Combining N-representability conditions on a budget: 6 electrons in 6 orbitals of the molecule B=CN

The molecule CH₄BN (SMILES B=CN). Bond lengths in Å: B–C 1.39; C–N 1.42. We keep 6 electrons in 6 localized RHF/def2-SVP orbitals, and freeze the other 16. Filled in the mean field: 1 = σ(C–N), 2 = sp(N), 3 = π(B–C). Empty: 4 = p(B), 5 = π*(B–C), 6 = σ*(C–N).

H = Σ h_pq E_pq + ½ Σ (pq|rs)(E_pq E_rs − δ_qr E_ps), where E_pq = a_p†a_q + b_p†b_q, and a and b annihilate up and down electrons. Our bounds are for this finite model, defined by these rounded integrals, with h_pq = h_qp, (pq|rs) = (qp|rs) = (rs|pq) and all others zero. Repulsion integrals under 8 were replaced by their mean field. All energies are in millihartree.
h11 = −3326, h22 = −2656, h33 = −1950, h44 = −1428, h55 = −1719, h66 = −2267, h12 = −134, h13 = 3, h14 = −104, h16 = 150, h23 = 148, h24 = 10, h25 = 109, h26 = 82, h35 = 378, h45 = −2, h46 = 121, h56 = 13
(11|11) = 762, (11|22) = 525, (11|33) = 356, (11|44) = 252, (11|55) = 385, (11|66) = 692, (22|22) = 686, (22|33) = 249, (22|44) = 194, (22|55) = 276, (22|66) = 515, (33|33) = 422, (33|44) = 360, (33|55) = 420, (33|66) = 374, (44|44) = 488, (44|55) = 374, (44|66) = 265, (55|55) = 445, (55|66) = 406, (66|66) = 689
(12|12) = 40, (13|13) = 14, (15|15) = 16, (16|16) = 169, (25|25) = 25, (26|26) = 29, (34|34) = 12, (35|35) = 116, (36|36) = 15, (45|45) = 14, (56|56) = 25
(11|12) = 11, (11|14) = 49, (11|16) = −42, (11|23) = −33, (11|25) = −28, (11|26) = −27, (11|35) = −118, (22|12) = 38, (22|14) = 27, (22|16) = −129, (22|23) = −14, (22|24) = −10, (22|25) = −89, (22|26) = −10, (22|35) = −59, (22|46) = −9, (33|16) = 70, (33|25) = 28, (33|26) = −15, (33|35) = −37, (44|14) = −18, (44|16) = 39, (44|23) = 14, (44|25) = 31, (44|26) = −8, (44|35) = 61, (55|16) = 71, (55|25) = 27, (55|26) = −15, (55|35) = −38, (55|46) = 10, (66|14) = 41, (66|16) = −21, (66|23) = −28, (66|25) = −28, (66|26) = −22, (66|35) = −126
(12|13) = −13, (12|16) = −13, (12|26) = −24, (12|36) = −8, (12|56) = 17, (13|15) = −13, (13|36) = 13, (13|56) = −17, (14|35) = −16, (15|36) = −14, (15|56) = 17, (16|25) = 42, (16|35) = −38, (16|46) = 16, (23|35) = 21, (34|45) = 11, (36|56) = −18

What is the best lower bound on the energy E of the lowest singlet that we can find, if the conditions that we add to P, Q and G may cost 1200 in all? The variational 2-RDM (two-electron reduced density matrix) lower bound, or bootstrap, is a semidefinite program. Its unknowns are the one- and two-body moments (expectation values), and it minimizes ⟨H⟩ under conditions that the true state meets. The moments that it finds, the minimizer, need not be those of any state. They can be taken real, and averaged over spin rotations. We start with the sum rules ⟨N⟩ = 6, ⟨E_pq N⟩ = 6⟨E_pq⟩ and ⟨S²⟩ = 0, and with ⟨O†O⟩ ≥ 0 for every O that removes two electrons (the P condition), adds two (Q) or moves one (G).

For orbital 1, say, α1 = a1†a1, β1 = b1†b1, α1′ = 1 − α1, n1 = E11, m1 = 2 − n1, S1 is its spin, and z1, s1 and d1 project on zero, single and double occupation. A configuration lists the number of electrons in each orbital. The upper bound comes from a truncated configuration-interaction (CI) trial state, here CI in the configurations 222000, 220020, 022002, 112011, 121011, 211020, 212010, 121110, 220200, 202020, 202002 and 020022, at −9622.989. Its main configurations, with their weights rounded down, are 222000 95.9%, 220020 2.8%, 022002 0.57%, 112011 0.20%, 121011 0.13%, 211020 0.08%. We build several such states with the help of full CI, which is affordable here, and pick one with a small error. Full CI also guides the search, by showing how much is left to gain. Numbers are computed in floating point unless they are called proved. Proved bounds are rounded outwards. Unproved energies and gains can be off by 1 in their last digit, as we round them so that they add up. Working uses the printed numbers, an expectation value given without working uses the unrounded moments, and a 0 may be a small number rounded.

P, Q and G give −9626.840, which leaves a gap of 3.851. We show a few of the moments, rounded, in units of 10⁻⁴. We mostly pick ones that differ a lot from the trial state's, or that a test below depends on.
moment | meaning | trial state | minimizer
d6 | σ*(C–N) doubly occupied | 62 | 82
n4 | electrons in p(B) | 10 | 84
m1n6 | holes in σ(C–N) times electrons in σ*(C–N) | 274 | 332
m3n4 | holes in π(B–C) times electrons in p(B) | 16 | 120
m3n5 | holes in π(B–C) times electrons in π*(B–C) | 1175 | 1230
m3n6 | holes in π(B–C) times electrons in σ*(C–N) | 22 | 148
E61² | a pair from σ(C–N) to σ*(C–N) | −1540 | −1650
Against the trial state, the minimizer changes the terms of H that move no electrons by +6.61. Among the others, it saves most on moving a pair from σ(C–N) to σ*(C–N) (−1.86), then two electrons from σ(C–N) and π(B–C) to p(B) and π*(B–C) (−1.74), then two electrons from σ(C–N) and sp(N) to π*(B–C) and σ*(C–N) (−1.19).
With K = n4 + n5 + n6 electrons excited, ⟨K(K − 1)⟩/⟨K⟩ would be 1 for double excitations alone. It is 1.01 in the trial state and 1.48 in the minimizer, whose excitations come in larger bunches.

Erdahl's T1 condition is ⟨O†O + OO†⟩ ≥ 0 for any sum O of products of three annihilators. The three-body terms cancel. T2 is like T1, but for products of a creator followed by two annihilators. The negative eigenvalues of the whole T1 matrix, over spin orbitals, add up to −783 in those units, with most weight on products of the orbitals 356 (11%), 156 (10%), 136 (8%) and 345 (7%). Those of T2 add up to −3912, led by 3†35 (3%), 1†35 (3%), 5†35 (3%) and 5†16 (3%).

To find the numbered tests, we scan thousands of simple inequalities at the minimizer, and pick a few that it breaks, favouring short ones with a large estimated gain.

(1) X = n4 + n5 − m3, the electrons in π(B–C), p(B) and π*(B–C) less 2, takes integer values, so X² ≥ X.
⟨X⟩ = ⟨n4 + n5 − m3⟩ = 84 + 650 − 645 = 89
⟨X²⟩ = ⟨m3 + n4 + n5 + 2 z3 + 2 d4 + 2 d5 − 2 m3n4 − 2 m3n5 + 2 n4n5⟩ = 645 + 84 + 650 + 2(302) + 2(11) + 2(307) − 2(120) − 2(1230) + 2(78) = 75
⟨½X(X − 1)⟩ = ½(75) − ½(89) = −7, which is impossible. The trial state gives 3.1.

(2) An odd number of electrons in π(B–C), p(B) and π*(B–C) leaves a net spin. With Y = m3 − n4 − n5 + 1 and T = S3 + S4 + S5, Y + 2Tz is odd, so its square is at least 1, and averaging over rotations gives 3Y² + 4T² ≥ 3.
⟨Y²⟩ = ⟨1 + 3 m3 − n4 − n5 + 2 z3 + 2 d4 + 2 d5 − 2 m3n4 − 2 m3n5 + 2 n4n5⟩ = 10000 + 3(645) − 84 − 650 + 2(302) + 2(11) + 2(307) − 2(120) − 2(1230) + 2(78) = 9897
⟨T²⟩ = ⟨¾ s3 + ¾ s4 + ¾ s5 + 2 S3·S4 + 2 S3·S5 + 2 S4·S5⟩ = ¾(40) + ¾(61) + ¾(36) + 2(−13) + 2(−16) + 2(5) ≈ 55
⟨3Y² + 4T² − 3⟩ = 3(9897) + 4(55) − 30000 = −89, which is impossible. The trial state gives 54.

(3) This tests the amplitude for moving two electrons from σ(C–N) and π*(B–C) to π(B–C) and σ*(C–N) with the T2 operators u = b6†a1a6, v = b5†a3a6 and w = b6†a3a5, writing (u,v) for ⟨u†v + vu†⟩.
(u,u) = ⟨α1α6β6′ + α1′α6′β6⟩ = ⟨½ n6 − d6 + ⅔ S1·S6⟩ = ½(190) − 82 + ⅔(−22) ≈ −1.7, which is already impossible
(v,v) = ⟨α3β5′α6 + α3′β5α6′⟩ = ⟨½ n6 + ¼ m3n5 − ¼ m3n6 − ¼ n5n6 + ⅓ S3·S5 + ⅓ S3·S6 + ⅓ S5·S6⟩ = ½(190) + ¼(1230) − ¼(148) − ¼(115) + ⅓(−16) + ⅓(1) + ⅓(−3) ≈ 331
(w,w) = ⟨α3α5β6′ + α3′α5′β6⟩ = ⟨½ n5 − ¼ m3n5 + ¼ m3n6 − ¼ n5n6 + ⅓ S3·S5 + ⅓ S3·S6 + ⅓ S5·S6⟩ = ½(650) − ¼(1230) + ¼(148) − ¼(115) + ⅓(−16) + ⅓(1) + ⅓(−3) = 19.75
(u,v) = ⟨−a3†b6†b5a1⟩ = ⟨−⅓ E31E65 − ⅙ E61E35⟩ = −⅓(220) − ⅙(−99) ≈ −57
(u,w) = ⟨a1†a6†a5a3⟩ = ⟨⅙ E13E65 − ⅙ E63E15⟩ = ⅙(29) − ⅙(11) = 3
(v,w) = ⟨−a6†b6†b5a5⟩ = ⟨−½ E65²⟩ = −½(79) = −39.5
For O = 6u + v + w, (O,O) = 36(−1.7) + 331 + 19.75 + 12(−57) + 12(3) + 2(−39.5) ≈ −437, which is impossible. The trial state gives 84.

(4) An odd number of electrons in σ(C–N), sp(N) and σ*(C–N) leaves a net spin. With Y = m1 + m2 − n6 − 1 and T = S1 − S2 + S6, Y + 2Tz is odd, so 3Y² + 4T² ≥ 3.
⟨Y²⟩ = ⟨1 − m1 − m2 + 3 n6 + 2 z1 + 2 z2 + 2 d6 + 2 m1m2 − 2 m1n6 − 2 m2n6⟩ = 10000 − 186 − 94 + 3(190) + 2(72) + 2(15) + 2(82) + 2(42) − 2(332) − 2(77) = 9894
⟨T²⟩ = ⟨¾ s1 + ¾ s2 + ¾ s6 − 2 S1·S2 + 2 S1·S6 − 2 S2·S6⟩ = ¾(42) + ¾(63) + ¾(26) − 2(−1) + 2(−22) − 2(1) ≈ 54
⟨3Y² + 4T² − 3⟩ = 3(9894) + 4(54) − 30000 = −102, which is impossible. The trial state gives 54. Mixing in 102/156 ≈ 65% of the trial state would repair it, so alone it can close at most that much of the gap.

T2′ extends T2 by letting each of its two squares add its own single annihilators, on any of the same orbitals, to O. Braces limit O to some orbitals. Three sets in braces give the orbitals for each of O's three factors. Doublet or quartet limits O to that spin. We can ask that a few orbitals have a positive reduced density matrix, with only the electron numbers and spins that the other orbitals can complete. Its higher moments are new unknowns, shared with any other condition on those orbitals.
A condition's cost is its number of Lagrange multipliers: one for an equation or inequality, and r(r + 1)/2 for each spin block with r rows, which makes 2034 for P, Q and G. Its least eigenvalue is that of its matrix at the current minimizer, in the moments' units, with a row for each distinct product of operators. Its gain is the rise in the bound when we add it and solve again. A density matrix has a row for each allowed state. Higher moments are chosen to make the least eigenvalue as large as possible, even where kept conditions share them.
These are the candidates, each tried on its own. Some come from the tests. The others are of types drawn at random, with any orbitals picked from many choices for a large estimated gain, at this minimizer or at the one with another candidate added.
condition | cost | least eigenvalue | gain
(a) (4) alone | 1 | – | 0.052
(b) (1) for every choice of orbitals | 20 | – | 0.028
(c) T2′ on {1,2} | 81 | 6.9 | 0.000
(d) density matrix of {1,2,6} | 105 | −0.58 | 0.251
(e) density matrix of {1,4,6} | 105 | −0.96 | 0.138
(f) T1 on {1,3,5,6} | 220 | −19 | 0.529
(g) quartet T2 on {2,3,5,6}†{1,5,6}{3,5,6} | 300 | −20 | 0.640
(h) T2′ on {3,5}†{1,6}{1,4,6} | 372 | −26 | 0.726

Do the gains add? We try some pairs.
conditions | cost | sum of their gains | gain together
(a) and (c) | 82 | 0.052 | 0.052
(a) and (d) | 106 | 0.303 | 0.251
(a) and (e) | 106 | 0.190 | 0.141
(b) and (c) | 101 | 0.028 | 0.028
(b) and (d) | 125 | 0.279 | 0.251
(b) and (g) | 320 | 0.668 | 0.654
(b) and (h) | 392 | 0.754 | 0.752
(c) and (g) | 381 | 0.640 | 0.640
(c) and (h) | 453 | 0.726 | 0.726
(e) and (f) | 325 | 0.667 | 0.594
(e) and (g) | 405 | 0.778 | 0.752
(e) and (h) | 477 | 0.864 | 0.889
Of these pairs, (e) and (f) overlap most, by 0.073. (e) and (h) help each other most, by 0.025.

These are all the combinations that fit the budget and leave no room for another candidate.
conditions | cost | sum of their gains | gain together
(a), (b), (c), (d), (e), (f) and (g) | 832 | 1.638 | 1.038
(a), (b), (c), (d), (e), (f) and (h) | 904 | 1.724 | 1.061
(a), (b), (c), (d), (e), (g) and (h) | 984 | 1.835 | 1.154
(a), (b), (c), (d), (f), (g) and (h) | 1099 | 2.226 | 1.106
(a), (b), (c), (e), (f), (g) and (h) | 1099 | 2.113 | 1.112
(a), (b), (d), (e), (f), (g) and (h) | 1123 | 2.364 | 1.191
(a), (c), (d), (e), (f), (g) and (h) | 1184 | 2.336 | 1.191
We keep (a), (b), (d), (e), (f), (g) and (h). Adding up the separate gains would have made the same choice.

The gap is now 2.660. What is still wrong with the minimizer?
moment | meaning | trial state | minimizer
n4 | electrons in p(B) | 10 | 77
m3n4 | holes in π(B–C) times electrons in p(B) | 16 | 109
m3n6 | holes in π(B–C) times electrons in σ*(C–N) | 22 | 116
E41E53 | electrons from σ(C–N) to p(B) and from π(B–C) to π*(B–C) | 366 | 729
E61E52 | electrons from σ(C–N) to σ*(C–N) and from sp(N) to π*(B–C) | −890 | −1022
Against the trial state, the minimizer changes the terms of H that move no electrons by +5.74. Among the others, it saves most on moving two electrons from σ(C–N) and π(B–C) to p(B) and π*(B–C) (−1.16), then two electrons from σ(C–N) and sp(N) to π*(B–C) and σ*(C–N) (−1.11), then an electron from p(B) to σ*(C–N) (−0.86).
⟨K(K − 1)⟩/⟨K⟩ is 1.32, against 1.01 in the trial state.

The negative eigenvalues of T1 add up to −452, led by 135 (11%), 345 (8%), 356 (8%) and 126 (7%). Those of T2 add up to −1993, led by 6†35 (4%), 5†16 (3%), 1†35 (3%) and 5†24 (3%).

Leaving out each addition in turn would lose 0.000, 0.000, 0.079, 0.085, 0.037, 0.130 and 0.153. So (1) for every choice of orbitals, for one, could now be dropped. For comparison, P, Q and G would leave 1.475 with all of T1 at a cost of 2695, or 0.803 with all of T2′ at a cost of 30201.

For the conditions that we kept, the Lagrange multipliers write H as a constant plus terms with nonnegative expectation values (a sum-of-squares certificate, too long to print). Rounding them and the trial state, checking in exact arithmetic and rounding the result outwards proves −9625.650 ≤ E ≤ −9622.989.
Evaluating the certificate in the trial state shows where the remaining gap is, rounded so as to add up: 0.343 in P, 0.609 in Q, 1.130 in G, 0.064 in the density matrix of {1,2,6}, 0.133 in the density matrix of {1,4,6}, 0.138 in T1 on {1,3,5,6}, 0.113 in quartet T2 on {2,3,5,6}†{1,5,6}{3,5,6} and 0.130 in T2′ on {3,5}†{1,6}{1,4,6}. The other conditions have under 0.001 each. Full CI gives −9623.746, so 0.757 of the gap is the trial state's own error.